Bounds from closed walks for the mass-imbalanced Hubbard model on a branched chain with five sites per cell at n = 1

Spin-½ electrons move on an infinite one-dimensional lattice with sites A, B, C, D and E in each cell. Each cell's bonds, with the far end's cell offset in brackets, are of three types:
  α: A–B, A–D
  β: B–E, C–D
  γ: A–A(1)
Coordination numbers are 4 for A, 2 for B and D, and 1 for C and E.

  H = Σ_bonds [−t↑ T↑_ij − t↓ T↓_ij] + Σ_sites U d_i,

with T↑_ij = c†_i↑ c_j↑ + h.c., T↓_ij = c†_i↓ c_j↓ + h.c., n_i = n_i↑ + n_i↓ and d_i = n_i↑ n_i↓. Here t↑ = 1, t↓ = 0.6 and U = 10. There is n = 1 electron per site, with any magnetization, and e is the ground-state energy per site. What do closed walks prove about e and ⟨d⟩?

Bounds are rounded outwards (lower ones down, upper ones up). Gaps come from the printed bounds, as does the percentage after “at least”, which is rounded down.

The Langer–Mattis bound. The lattice is bipartite, so averaging over particle–hole conjugation makes every ⟨n_iσ⟩ = ½. Then b_iσ = (2n_i,−σ − 1)c_iσ has {b, b†} = 1 and ⟨{c, b†}⟩ = 0, so c and b obey Pauli's principle as two orbitals would. Since d = (c†b + b†c)/4 + n_σ/2, H is quadratic in them apart from U/4 per site, and a level ε of the spin-up hopping matrix gives the block [[ε, 1.5625], [1.5625, 0]] for spin up and 0.6 times that for spin down, with U shared in the ratio of the hoppings. Filling the negative levels gives
  e ≥ 2.5 − avg √(0.64ε² + 6.25),
where avg is the mean over that matrix's spectrum. The Fermi sea of the mean hopping in a staggered magnetic field ±Δ has ⟨d_i⟩ = ¼ − m_i², m_i being its staggered shift of ⟨n_i↑⟩. With |U|m² ≥ 2Δm − Δ²/|U|,
  e ≤ 2.5 + Δ²/10 − avg √(0.64ε² + Δ²).

At wave number k the levels solve ε⁵ + (2 cos k)ε⁴ − 4ε³ − (4 cos k)ε² + 3ε + 2 cos k = 0. Let w count the walks of j steps to each site. Then Σw², averaged over the start, is M_2j = avg ε^2j.
  From A, by j:
    1: 1 on A(−1), B, D, A(1). Σw² = 4.
    2: 4 on A; 1 on A(−2), B(−1), D(−1), C, E, B(1), D(1), A(2). Σw² = 24.
    3: 7 on A(−1), A(1); 5 on B, D; 1 on A(−3), B(−2), D(−2), C(−1), E(−1), C(1), E(1), B(2), D(2), A(3). Σw² = 158.
    4: 24 on A; 10 on A(−2), A(2); 8 on B(−1), D(−1), B(1), D(1); 5 on C, E; 1 on A(−4), B(−3), D(−3), C(−2), E(−2), C(2), E(2), B(3), D(3), A(4). Σw² = 1092.
    5: 50 on A(−1), A(1); 29 on B, D; 13 on A(−3), A(3); 11 on 4 sites; 8 on 4 sites; 1 on 10 sites. Σw² = 7770.
    6: 158 on A; 85 on A(−2), A(2); 58 on 4 sites; 29 on C, E; 16 on A(−4), A(4); 14 on 4 sites; 11 on 4 sites; 1 on 10 sites. Σw² = 56342.
  From B (and likewise D), by j:
    1: 1 on A, E. Σw² = 2.
    2: 2 on B; 1 on A(−1), D, A(1). Σw² = 7.
    3: 5 on A; 2 on E; 1 on A(−2), B(−1), D(−1), C, B(1), D(1), A(2). Σw² = 36.
    4: 8 on A(−1), A(1); 7 on B; 6 on D; 1 on A(−3), B(−2), D(−2), C(−1), E(−1), C(1), E(1), B(2), D(2), A(3). Σw² = 223.
    5: 29 on A; 11 on A(−2), A(2); 9 on B(−1), D(−1), B(1), D(1); 7 on E; 6 on C; 1 on A(−4), B(−3), D(−3), C(−2), E(−2), C(2), E(2), B(3), D(3), A(4). Σw² = 1502.
    6: 58 on A(−1), A(1); 36 on B; 35 on D; 14 on A(−3), A(3); 12 on 4 sites; 9 on 4 sites; 1 on 10 sites. Σw² = 10551.
  From C (and likewise E), by j:
    1: 1 on D. Σw² = 1.
    2: 1 on A, C. Σw² = 2.
    3: 2 on D; 1 on A(−1), B, A(1). Σw² = 7.
    4: 5 on A; 2 on C; 1 on A(−2), B(−1), D(−1), E, B(1), D(1), A(2). Σw² = 36.
    5: 8 on A(−1), A(1); 7 on D; 6 on B; 1 on A(−3), B(−2), D(−2), C(−1), E(−1), C(1), E(1), B(2), D(2), A(3). Σw² = 223.
    6: 29 on A; 11 on A(−2), A(2); 9 on B(−1), D(−1), B(1), D(1); 7 on C; 6 on E; 1 on A(−4), B(−3), D(−3), C(−2), E(−2), C(2), E(2), B(3), D(3), A(4). Σw² = 1502.
So M_2 = (4 + 2 × 2 + 2 × 1)/5 = 2, M_4 = (24 + 2 × 7 + 2 × 2)/5 = 8.4, M_6 = (158 + 2 × 36 + 2 × 7)/5 = 48.8, M_8 = (1092 + 2 × 223 + 2 × 36)/5 = 322, M_10 = 2244 and M_12 = 16089.6.

In x = ε², the square root has negative even derivatives and positive odd ones. So Gauss's quadrature overestimates its mean, and Radau's, with an extra node at x = 0, underestimates it.
  One Gauss node, at M_2: e ≥ 2.5 − √(0.64 × 2 + 6.25) ≥ −0.2441.
  One Radau node, at M_4/M_2 = 4.2 with weight M_2²/M_4 = 10/21, and Δ = 4.9: 2.5 + 2.401 − (11/21) × 4.9 − (10/21)√(0.64 × 4.2 + 24.01) gives e ≤ −0.1261.
More nodes are zeros of the orthogonal polynomials P_(j+1) = εP_j − a_j P_(j−1), with a_j = 2, 2.2, 169/55, 2573/1859, 931535/434837, ≈2.0327. Numbers marked ≈ are rounded from exact fractions, which the later steps use. Each sum is of weight × square root, and its bound is certified from unrounded values.
  Gauss, to M_6: 55x² − 400x + 338 = 0 at 0.97597 and 6.29676; 0.80754 × 2.62195 + 0.19246 × 3.20623 ≈ 2.73440, so e ≥ −0.2344.
  Radau, to M_8, Δ = 4.9: 169x² − 1463x + 2021 = 0 at 1.72523 and 6.93157; 0.25463 × 4.90000 + 0.60822 × 5.01140 + 0.13715 × 5.33350 ≈ 5.02721, so e ≤ −0.1262.
  Gauss, to M_10: 2573x³ − 27786x² + 70857x − 33874 = 0 at 0.62026, 2.92679 and 7.25201; 0.60586 × 2.57817 + 0.28532 × 2.85011 + 0.10882 × 3.30019 ≈ 2.73433, so e ≥ −0.2344.
  Radau, to M_12, Δ = 4.9: 16937x³ − 217331x² + 764452x − 634679 = 0 at 1.20325, 4.18257 and 7.44590; 0.16517 × 4.90000 + 0.59908 × 4.97796 + 0.14593 × 5.16593 + 0.08982 × 5.36427 ≈ 5.02721, so e ≤ −0.1262.
Walks of 16, 24 or 32 steps give −0.2344 ≤ e ≤ −0.1262, in <0.1 s. By Radau's rule the lower formula is at most −0.2343.

Anderson's bound instead spreads one cell of H − μN over equivalent terms of an operator h on the sites A0 A1 B1 C1 D1 A2, numbered from 1, and takes its lowest level over all particle numbers. Sites are named by position, so B1 is site B of cell 1. The best weights, at μ = 5, round to
  h = −0.24 T↓_23 − 0.96 T↓_25 − 1.2 T↓_45 − 0.6(T↓_12 + T↓_26)/2 − 0.44 T↑_23 − 1.56 T↑_25 − 2 T↑_45 − (T↑_12 + T↑_26)/2 + 0.63(d_1 + d_6)/2 + 9.37 d_2 + 0.59 d_3 + 19.41 d_5 + 20 d_4 − 0.32(n_1 + n_6)/2 − 4.68 n_2 − 0.3 n_3 − 9.7 n_5 − 10 n_4.
With 0, 1, 2, … electrons the lowest levels are about 0.00, −12.02, −20.57, −25.23, −25.61, −25.82, −25.951, −25.83, −25.63, −25.25, −20.58, −12.02, 0.00. The proved minimum gives e ≥ [−25.9515 + 5 × 5]/5 = −0.1903.
Below, U varies, and the best bounds' gap is relative to |upper bound|.
U | Langer–Mattis | cluster | upper bound | gap
2.5 | −0.5841 | −0.5758 | −0.4380 | 31%
5 | −0.3979 | −0.3589 | −0.2433 | 48%
10 | −0.2344 | −0.1903 | −0.1262 | 51%
20 | −0.1248 | −0.0949 | −0.0637 | 49%
40 | −0.0636 | −0.0469 | −0.0319 | 47%
The cluster is better in every row. At large U the two formulas tend to −2.56/|U| and −1.28/|U|.

At U = 10, a matrix-product state of bond dimension 100 improves the upper bound to −0.1730, so at least 43% of the gap between the two 32-step bounds lies on the upper side. Thus −0.1903 ≤ e ≤ −0.1730. The lower bound comes from the cluster, as worked above. Since e is concave in U with slope ⟨d⟩, the chord to U = 20 gives ⟨d⟩ ≥ (−0.0949 + 0.1730)/10 ≥ 0.007, and that to U = 5 gives ⟨d⟩ ≤ (−0.1730 + 0.3589)/5 ≤ 0.038. Uncertified, the lower formula's slope is 0.020, and the best trial state has 0.016.